He⁺ in an anisotropic trap, m = 1: a short moment bootstrap, with its complete proof

An electron moves at distance r from a charge 2 fixed at the origin, and at distance ρ from the z axis. A harmonic trap centred on the origin has frequency 1.5 along z and 4 across. E is the lowest level with angular momentum 1 about the z axis. In atomic units
  H = −∇²/2 + V, with V = −2/r + 8ρ² + 9z²/8.
A large variational calculation gives a computed E, which guides the searches but is not used in the proofs. The task is to bound E from both sides without a basis set, by a proof that can be checked by hand.

The configurations are 0 ≤ ρ ≤ r, and V = −2/r + 9r²/8 + 55ρ²/8. The lowest state is unique and has no nodes beyond those that its symmetry forces, so it is χ times a function of r and ρ, where χ = x + iy. As ∇²χ = 0, ∇²(χf) = χΔf, where Δf = ∇²f + 2∇χ·∇f/χ. Then
  |∇r|² = 1, |∇ρ|² = 1, ∇r·∇ρ = ρ/r, Δr = 4/r, Δρ = 3/ρ.

Let ψ be the lowest state, ⟨X⟩ the mean of X with weight |ψ|², and g = ∇ ln(ψ/χ). For any function f, ⟨f(H − E)⟩ = 0, which after integrating by parts reads
  ⟨f|g|²/2 + f(V − E) − Δf/4⟩ = 0.
For any vector field Y, integrating by parts gives
  ⟨Y·g + div Y/2⟩ = 0,
where div includes the weight |χ|², so that div(h∇v) = ∇h·∇v + hΔv. Here Y and ∇f must stay bounded near the charges, have no jumps, and grow at most like a power, so that no boundary term is left. The bootstrap keeps a few of these identities, forgets that they come from a wave function, and allows any probability distribution of the configuration and of g that satisfies them. The bound is the lowest energy of any allowed distribution. An identity that this distribution already satisfies can't improve it alone. One that it violates may not either, if other distributions tie with it. To prove a bound, add the identities with multipliers, so that f and Y become sums, and κ multiplies the virial theorem, ⟨|g|²/2 − V′/2⟩ = 0, where V′ is the derivative of V with respect to a dilation, which multiplies each term by its degree in length. Completing the square in g gives
  ⟨f(V − E) − κV′/2 − Δf/4 + div Y/2 − |Y|²/(2(f + κ))⟩ ≤ 0, provided that f ≥ 0 and f + κ ≥ 0.
So if the function in these brackets is nowhere negative with E₀ in place of E, then (E − E₀)⟨f⟩ ≥ 0, and E ≥ E₀. “Proved” means that this was verified rigorously for all configurations by Bernstein subdivision. Proved bounds are rounded outwards. Limits are for ε → 0⁺, and a vanishing probability can still add to a mean that is large there. The distributions are rounded, so they meet even the kept identities only to within about 3% of their terms.

Each round scans a list of 11 simple identities for single additions, taking each f with its matching Y. It also looks for groups, by adding all the identities up to some degree and, if they gain, dropping the least useful in turn. It sets aside additions that gain too little, are numerically doubtful, or would bring more than 6 new identities or 9 in all. Of the rest it keeps the one with the largest estimate of ln(old gap/new gap)/(n + 1), even if another has a better bound. Here n is the number of identities added, and the gap is to the computed E. Any other additions shown are picked afterwards, and only if their bounds are worse and don't nearly tie. The tests on the distributions also come afterwards, and play no part in the choice.

Start with (1) and (2):
  (1) f = 1: ⟨|g|²⟩/2 − 2⟨1/r⟩ + 9⟨r²⟩/8 + 55⟨ρ²⟩/8 − E = 0.
  (2) Y = ∇r: ⟨∇r·g⟩ + 2⟨1/r⟩ = 0.
With f = 1 and Y = 2∇r, E ≥ 1.1 is proved.
The allowed distribution with the lowest energy is about this one (computed), which no wave function has:
  probability 1 at r = 0.98, ρ = 0 (along the axis), with g = −2∇r

Round 1. Some of the candidate identities, tested on this distribution with E = 1.1:
  (3) Y = ρ∇ρ: ⟨ρ∇ρ·g⟩ + 2 = 0.
    Here the left side is 0 + 2.00 ≈ 2.00.
  (4) Y = r∇r: ⟨r∇r·g⟩ + 5/2 = 0.
    Here the left side is −1.96 + 2.50 ≈ 0.54.
  (5) f = r: ⟨r|g|²⟩/2 − ⟨1/r⟩ − 2 + 9⟨r³⟩/8 + 55⟨rρ²⟩/8 − E⟨r⟩ = 0.
    Here the left side is 1.96 − 1.02 − 2.00 + 1.06 + 0 − 1.08 ≈ −1.08.
  (6) The virial theorem, from ⟨[H, G]⟩ = 0 for the generator G of dilations: ⟨|g|²⟩/2 − ⟨1/r⟩ − 9⟨r²⟩/8 − 55⟨ρ²⟩/8 = 0.
    Here the left side is 2.00 − 1.02 − 1.08 + 0 ≈ −0.10.
Adding identities to those kept so far would give (computed):
  (3) and (4): E ≥ 5.7
  (4) and (5): E ≥ 1.7
  (4): E ≥ 1.7
  (6): no gain (meaning under about 1% of what is left to gain)
  (3): E ≥ 5.0
Keep (3) and (4). With f = 1 and Y = (1 + 1.25r)∇r + 2.09ρ∇ρ, E ≥ 5.65 is proved.
The allowed distribution with the lowest energy is about this one (computed), which no wave function has:
  probability 0.914 at r = 0.674, ρ = 0.674 (perpendicular to the axis), with g = −1.84∇r − 1.41∇ρ
  probability 0.086 at r = 1.8, ρ = 0 (along the axis), with g = −3.25∇r
  probability 0.22ε at r = ε, ρ = 0 (at the origin, along the axis), with g = −∇r

Round 2. Some of the candidate identities, tested on this distribution with E = 5.65:
  (7) f = ρ²: ⟨ρ²|g|²⟩/2 − 2 − 2⟨ρ²/r⟩ + 9⟨r²ρ²⟩/8 + 55⟨ρ⁴⟩/8 − E⟨ρ²⟩ = 0.
    Here the left side is 2.19 − 2.00 − 1.23 + 0.21 + 1.30 − 2.35 ≈ −1.88.
  (8) Y = ρ²∇r: ⟨ρ²∇r·g⟩ + 3⟨ρ²/r⟩ = 0.
    Here the left side is −1.35 + 1.85 ≈ 0.50.
  (5) as above.
    Here the left side is 4.07 − 1.62 − 2.00 + 0.88 + 1.92 − 4.36 ≈ −1.11.
Adding identities to those kept so far would give (computed):
  (7) and (8): E ≥ 5.791
  (5): no gain
Keep (7) and (8). Leaving one of them out would give, for example (computed):
  (7) alone: no gain
With none left out, the optimum is near f = 1 + 0.0259ρ² and Y = (1 + 1.03r + 0.479ρ²)∇r + 2.11ρ∇ρ.
The search goes on, and adds identities in two more rounds. A short proof is then sought for each round in turn, from the last back, and this is the latest round that gives one. The best bound proved along the way, by Bernstein subdivision, is E ≥ 5.868, with f = 1 + 0.06r + 0.056ρ², Y = (1.04 + 1.373r + 0.33ρ²)∇r + (1.698ρ + 0.6rρ)∇ρ and κ = 0.02.

No short proof is found for E₀ = 5.78 or 5.76, so settle for E₀ = 5.73. Try larger and larger scales for the multipliers, rounding them to whole numbers one at a time and optimizing the rest again. The shortest proof found has f = 19 + ρ² and Y = (19 + 21r + 10ρ²)∇r + 40ρ∇ρ. Then
  Δf = 8
  div Y = 76/r + 265 + 60ρ²/r
  |Y|² = (19 + 21r + 10ρ²)² + 80ρ²(19 + 21r + 10ρ²)/r + 1600ρ²
  U = f(V − E₀) − Δf/4 + div Y/2 = 21.63 + 28ρ²/r + 21.375r² + 124.895ρ² + 1.125r²ρ² + 6.875ρ⁴
No term of f is negative, so it remains to show that 2fU ≥ |Y|². Multiply by D = 100r, which is positive:
  2DU = 4326r + 5600ρ² + 4275r³ + 24979rρ² + 225r³ρ² + 1375rρ⁴
  D|Y|² = 36100r + 79800r² + 152000ρ² + 44100r³ + 366000rρ² + 42000r²ρ² + 80000ρ⁴ + 10000rρ⁴
  N = D(2fU − |Y|²) = 46094r − 79800r² − 45600ρ² + 37125r³ + 112927rρ² − 42000r²ρ² − 74400ρ⁴ + 8550r³ρ² + 41104rρ⁴ + 225r³ρ⁴ + 1375rρ⁶
Put ρ = rv, with r ≥ 0 and 0 ≤ v ≤ 1. Then
  N = 46094r − 79800r² + 37125r³ − 45600r²v² + 112927r³v² − 42000r⁴v² + 8550r⁵v² − 74400r⁴v⁴ + 41104r⁵v⁴ + 225r⁷v⁴ + 1375r⁷v⁶
Rounding each coefficient down gives N ≥ 5Q, where
  Q = rQ₁
  Q₁ = 9200 − 15960r + 7420r² − 9120rv² + 22400r²v² − 8400r³v² + 1710r⁴v² − 14880r³v⁴ + 8220r⁴v⁴ + 45r⁶v⁴ + 274r⁶v⁶
    Its terms come closest to cancelling near r = 0.87, v² = 1, so try simple squares, including some that are small there, and choose among them by linear programming:
    = 10(1 − r)²(142 + 743r²v⁴) + 349v²(4 − 7r + 3r²)²/2 + 211(6 − 5r − 2v²)² + (4 − 5r)²(46 + 357v²)/4 + 82r²(4 − 5rv²)²/3 + 2v²(1 − v²)(422 + 3715r² + 10r³) + r²/6 + 2rv² + r²v²/4 + 7r³v²/3 + 279r⁴v²/2 + 320r⁴v⁴/3 + 45r⁶v⁴ + 274r⁶v⁶
In the final forms, every term is a product of squares and of factors that are nonnegative in the allowed ranges, so N ≥ 0 everywhere, and E ≥ 5.73.

For an upper bound, try ψ = χP exp(−S), with S = αr and P a polynomial. With the parameters optimized (computed), a constant polynomial gives 6.676. Add up to three more terms, one at a time, for as long as each closes at least 5% of the gap to the computed E and leaves the working short.
For the first of them, eight candidates are tried. The best, and a few of those that do clearly worse, would give:
  r²: 6.109
  ρ⁴: 6.482
  r⁴: 6.343
  rρ²: 6.391
  ρ²: 6.303
Keep r².
The other seven are tried for the next term, and are listed in the same way:
  r² − ρ²: 6.037
  r: 6.106
  ρ²: 6.037
  rρ²: 5.914
  ρ⁴: 5.965
Keep rρ².
The other six are tried for the next term, and are listed in the same way:
  ρ⁴: 5.908
  r³: 5.914
  r: 5.914
  r² − ρ²: 5.914
  r⁴: 5.914
Keep ρ⁴.

Take S = 14r/3 and P = 2 + 27r² − 22rρ² + 4ρ⁴. By the variational principle E ≤ ⟨WP² + |∇P|²/2⟩/⟨P²⟩, where ⟨X⟩ is now the mean of X with weight |χ|² exp(−2S). Here
  W = V + ΔS/2 − |∇S|²/2 = 22/(3r) − 98/9 + 9r²/8 + 55ρ²/8
  P² = 4 + 108r² − 88rρ² + 729r⁴ + 16ρ⁴ − 1188r³ρ² + 700r²ρ⁴ − 176rρ⁶ + 16ρ⁸
  |∇P|²/2 = 1458r² − 3564rρ² + 968r²ρ² + 2074ρ⁴ − 704rρ⁴ − 352ρ⁶/r + 128ρ⁶
Averaged over directions with weight |χ|², ρ² → 4r²/5, ρ⁴ → 24r⁴/35, ρ⁶ → 64r⁶/105, ρ⁸ → 128r⁸/231 and ρ¹⁰ → 512r¹⁰/1001. The radial integral has the weight r⁴, with r from 0 to ∞. Every integrand is then a polynomial times an exponential, and ∫rⁿ exp(−kr) = n!/kⁿ⁺¹.
With the exact means, ⟨P²⟩ ≈ 67.884 and ⟨WP² + |∇P|²/2⟩ ≈ 401.13, which proves E ≤ 5.910.

Together, 5.73 ≤ E ≤ 5.910, a window of 0.18.